Ising model on the NbO net: how to share the energy among clusters

The infinite NbO net consists of the integer points (x, y, z) with one or two odd coordinates, with metric R² = x² + y² + z². Each site has a spin σ = ±1, and H = Σ J σᵢσⱼ − Σ h σᵢ, counting each pair once, with couplings labelled by symmetry class.

class | R² | example | pairs per site
1 | 1 | (1,0,0) to (1,1,0) | 2
2 | 2 | (1,0,0) to (0,1,0) | 4
3 | 3 | (1,1,0) to (0,0,1) | 4
4 | 4 | (0,1,0) to (2,1,0), a site at its midpoint | 2

Bound the ground-state energy per site, E₀, for (J₁, J₂, J₃, J₄, h) = (4, 1, 1, 1, 23), (4, 1, 3, 1, 41) and (6, 1, 2, 1, 35).

With spatial averages M = ⟨σ⟩ and C = ⟨σᵢσⱼ⟩, the energy per site is E = 2J₁C₁ + 4J₂C₂ + 4J₃C₃ + 2J₄C₄ − hM. If a cluster's energy ε averages to E over its symmetry images, then E₀ ≥ min ε. Equal shares divide each coefficient by the number of such terms in the cluster. Optimized shares, from a linear program, move weight between terms that are congruent under the lattice's symmetries. Consistent marginals also allow differences of congruent products that are not in H, which average to zero too. Every bound is checked exactly on all states. The clusters need not be nested, and a site's letter also stands for its value.

sites | cluster | terms in M, C₁, C₂, C₃, C₄ | states up to symmetry
6 | a (1,0,−1), b (1,0,0), c (0,1,0), d (1,1,0), e (2,1,0), f (1,0,1) | 6, 5, 4, 4, 2 | 21
7 | a (1,0,−1), b (0,−1,0), c (2,−1,0), d (1,0,0), e (0,1,0), f (2,1,0), g (1,0,1) | 7, 2, 4, 8, 3 | 42
10 | a (0,0,−1), b (−1,−1,0), c (0,−1,0), d (1,−1,0), e (−1,0,0), f (1,0,0), g (−1,1,0), k (0,1,0), l (1,1,0), m (0,0,1) | 10, 8, 12, 8, 4 | 153
12 | a (0,1,0), b (1,1,0), c (2,1,0), d (0,0,1), e (1,0,1), f (2,0,1), g (0,2,1), k (1,2,1), l (2,2,1), m (0,1,2), o (1,1,2), p (2,1,2) | 12, 8, 12, 16, 8 | 378
14 | a (−1,0,−1), b (0,0,−1), c (1,0,−1), d (−1,−1,0), e (0,−1,0), f (1,−1,0), g (−1,0,0), k (1,0,0), l (−1,1,0), m (0,1,0), o (1,1,0), p (−1,0,1), r (0,0,1), s (1,0,1) | 14, 16, 20, 16, 8 | 1422

The 6-site cluster can be checked by hand. The table below lists its states up to symmetry, with their sums of the terms in M, C₁, C₂, C₃, C₄, and their energies.
For (4, 1, 1, 1, 23), equal shares for (M, C₁, C₂, C₃, C₄) are (−23/6, 8/5, 1, 1, 1), which gives ε₁ ≥ −164/15. Adding (2/5)(a + c + e + f) − (4/5)(b + d), which averages to 0, gives ε₁′ ≥ −29/3.
For (4, 1, 3, 1, 41), equal shares are (−41/6, 8/5, 1, 3, 1), which gives ε₂ ≥ −331/15. Adding −(14/15)(a + c + e + f) + (28/15)(b + d), which averages to 0, gives ε₂′ ≥ −56/3.
For (6, 1, 2, 1, 35), equal shares are (−35/6, 12/5, 1, 2, 1), which gives ε₃ ≥ −253/15. Adding (4/15)(a + c + e + f) − (8/15)(b + d), which averages to 0, gives ε₃′ ≥ −49/3.

abcdef | sums of its terms | 30ε₁ | 15ε₁′ | 30ε₂ | 15ε₂′ | 30ε₃ | 15ε₃′
++++++ | 6, 5, 4, 4, 2 | −150 | −75 | −450 | −225 | −270 | −135
+++++− | 4, 3, 2, 0, 0 | −256 | −140 | −616 | −280 | −424 | −220
++++−− | 2, 1, 0, 0, −2 | −242 | −145 | −422 | −155 | −338 | −185
+++−++ | 4, −1, 0, 4, 2 | −328 | −140 | −448 | −280 | −472 | −220
+++−+− | 2, −3, 2, 0, 0 | −314 | −145 | −494 | −275 | −506 | −245
+++−−+ | 2, 1, −2, 0, 0 | −242 | −109 | −422 | −239 | −338 | −161
+++−−− | 0, −1, 0, 0, −2 | −108 | −54 | −108 | −54 | −132 | −66
++−+−+ | 2, 1, 0, −4, 2 | −242 | −145 | −662 | −275 | −458 | −245
++−+−− | 0, −1, −2, 0, 0 | −108 | −90 | −108 | 30 | −132 | −90
++−−−+ | 0, 3, −4, −4, 2 | −36 | −18 | −276 | −138 | −84 | −42
++−−−− | −2, 1, −2, 0, 0 | 218 | 97 | 398 | 227 | 362 | 173
+−+−++ | 2, −3, −4, 4, 2 | −314 | −109 | −254 | −239 | −386 | −161
+−+−+− | 0, −1, −2, 0, 0 | −108 | −18 | −108 | −138 | −132 | −42
+−+−−− | −2, 1, 0, 0, −2 | 218 | 133 | 398 | 143 | 362 | 197
+−−+−+ | 0, −5, 4, −4, 2 | −180 | −90 | −420 | −210 | −420 | −210
+−−+−− | −2, −3, 2, 0, 0 | 146 | 61 | 326 | 191 | 194 | 89
+−−−−+ | −2, 1, 0, −4, 2 | 218 | 133 | 158 | 23 | 242 | 137
+−−−−− | −4, 3, 2, 0, 0 | 664 | 344 | 1024 | 484 | 976 | 496
−+−+−− | −2, −3, −4, 4, 2 | 146 | 25 | 566 | 395 | 314 | 125
−+−−−− | −4, −1, 0, 4, 2 | 592 | 272 | 1192 | 652 | 928 | 448
−−−−−− | −6, 5, 4, 4, 2 | 1230 | 615 | 2010 | 1005 | 1830 | 915

For (4, 1, 1, 1, 23), take σ = −1 only where x + y + z ≡ 0 mod 3 (9-site cell). Its moments (M, C₁, C₂, C₃, C₄) are (1/3, −1/3, 1/3, 0, −1/3), so E₀ ≤ −29/3. The table gives a lowest state of each cluster under equal shares, and its lower bounds. Gaps, in brackets, are relative to the ordering energy (a uniformly random configuration’s energy minus this one’s), 29/3. An entry “same” repeats the bound to its left.

sites | lowest state | equal | optimized | marginals
6 | +++−++ | −164/15 (13%) | −29/3 | same
7 | +++−+++ | −157/7 (132%) | −11 (14%) | same
10 | +++−−+++−+ | −178/15 (23%) | −183/17 (11%) | −51/5 (5.5%)
12 | +−++−++−++−+ | −41/3 (41%) | −21/2 (8.6%) | same
14 | ++++−+−−+−++++ | −387/35 (14%) | −71/7 (4.9%) | same

So E₀ = −29/3. On 6 sites equal shares pick +++−++, which, averaged over the cluster's symmetries, gives ⟨b⟩ = 0 but ⟨a⟩ = 1, although these are congruent. On 10 sites optimized shares still allow +++−−+++−+ (8/17), +++−−++−++ (4/17), −++++++++− (3/17) and −+++−−+++− (2/17), which give ⟨acm⟩ = 7/17 but ⟨ack⟩ = −9/17.

For (4, 1, 3, 1, 41), take σ = −1 only where x − y + z ≡ 0 mod 4 (12-site cell). Its moments are (1/2, 0, 1/2, 0, 0), so E₀ ≤ −37/2. Gaps, in brackets, are relative to the ordering energy, 37/2.

sites | lowest state | equal | optimized | marginals
6 | ++−+−+ | −331/15 (19%) | −56/3 (0.90%) | same
7 | −+++++− | −221/7 (71%) | −59/3 (6.3%) | same
10 | −++++++++− | −419/15 (51%) | −333/17 (5.9%) | −97/5 (4.9%)
12 | +−++−++−++−+ | −83/3 (50%) | −39/2 (5.4%) | same
14 | +−++−++++−++−+ | −937/35 (45%) | −19 (2.7%) | same

So −56/3 ≤ E₀ ≤ −37/2.

For (6, 1, 2, 1, 35), take σ = −1 only at (1,0,0), (3,0,0), (0,1,0), (1,2,0), (3,2,0), (0,3,0), (0,0,1), (2,0,1), (2,2,1), (0,1,2), (2,1,2), (1,2,2), (3,2,2), (0,3,2), (2,3,2), (0,0,3), (2,0,3), (2,2,3), with periods (4,0,0), (0,4,0), (0,0,4) (48-site cell). Its moments are (1/4, −1/2, 1/2, −1/2, 1/2), so E₀ ≤ −63/4. Gaps, in brackets, are relative to the ordering energy, 63/4.

sites | lowest state | equal | optimized | marginals
6 | +++−+− | −253/15 (7.1%) | −49/3 (3.7%) | same
7 | +++−+++ | −31 (97%) | −53/3 (12%) | same
10 | +−+−++−+−+ | −21 (33%) | −291/17 (8.7%) | −115/7 (4.3%)
12 | +−++−++−++−+ | −77/3 (63%) | −33/2 (4.8%) | same
14 | +−++−++++−++−+ | −101/5 (28%) | −115/7 (4.3%) | same

So −49/3 ≤ E₀ ≤ −63/4.

The linear programs for the two largest clusters took 0.1 s on 12 sites and 1 s on 14 sites.